Delsarte–Yudin bounds for 20 pure states on ℂP³ with the logarithmic repulsion −ln r

N = 20 pure states of a system with 4 levels act as classical particles. Unit vectors x and y have the distance r = √(1 − |⟨x,y⟩|²). The energy E sums −ln r over all 190 pairs, and E₀ is its minimum.

Bounds are rounded outwards (lower ones down, upper ones up). Gaps come from the printed bounds.

With t = |⟨x,y⟩|², a pair has f(t) = −½ ln(1 − t). The zonal polynomials of ℂP³ are P₁ = (4t − 1)/3, P₂ = (15t² − 10t + 1)/6, P₃ = (56t³ − 63t² + 18t − 1)/10, P₄ = (210t⁴ − 336t³ + 168t² − 28t + 1)/15, … By the addition theorem, each structure factor S_k = 1 + (1/10) Σ_pairs P_k(t) is a sum of squares. For h = Σ c_k P_k,
E = 200 c₀ − 10 h(1) + Σ_pairs (f − h) + 10 Σ_(k≥1) c_k S_k,
so E₀ ≥ 200 c₀ − 10 h(1) if h ≤ f and c₁, c₂, … ≥ 0.

Where should h touch f? The uniform moments are ⟨t^j⟩ = 1/4, 1/10, 1/20, … If S₁ to S_m vanished, a particle's 19 partners would have Σ t^j = 20⟨t^j⟩ − 1 = 4, 1, 0, … up to j = m. Rule m, the Gauss or Radau quadrature for these sums, puts w partners at each root t of a polynomial. As f's derivatives are nonnegative, its Hermite interpolant there is an h ≤ f. Each has c_k ≥ 0, and proves E₀ ≥ 10 Σ w f. The last column is the rule's own 1 + Σ w P_(m+1)(t), which no real configuration can make negative. All entries are calculated from the unrounded t and w.
m | polynomial | t (w) | f(t) | lower bound | S_(m+1)
1 | 19t − 4 | 4/19 (19) | 0.1182 | 22.456 | −0.39
2 | t(4t − 1) | 0 (3), 1/4 (16) | 0, 0.1438 | 23.01456579 | 1.4
At m = 3, 3t² + 4t − 1 has a root outside (0, 1). Rule 2 has S₄ = 1.3, S₅ = 0.54, S₆ = 1.3, S₇ = 0.95, S₈ = 0.94, and nothing negative up to k = 14, so by duality those degrees add nothing.

The best of 1000 numerical descents has, numerically, the same distances around every particle. Its pairs lie at t = 0 (×30), 1/4 (×160), where f = 0, 0.1438. Its verified energy gives 23.01456579 ≤ E₀ ≤ 23.01456580. Random positions average 31.667, so the correlation energy (the amount that the upper bound saves) is 8.652. Relative to the correlation energy, the gap is 6.5% at degree 1 and under 10⁻⁵% at 2.

This configuration is thus optimal to the accuracy shown. Numerically it has S₁ = 0, S₂ = 0, S₃ = 1.40, S₄ = 1.28.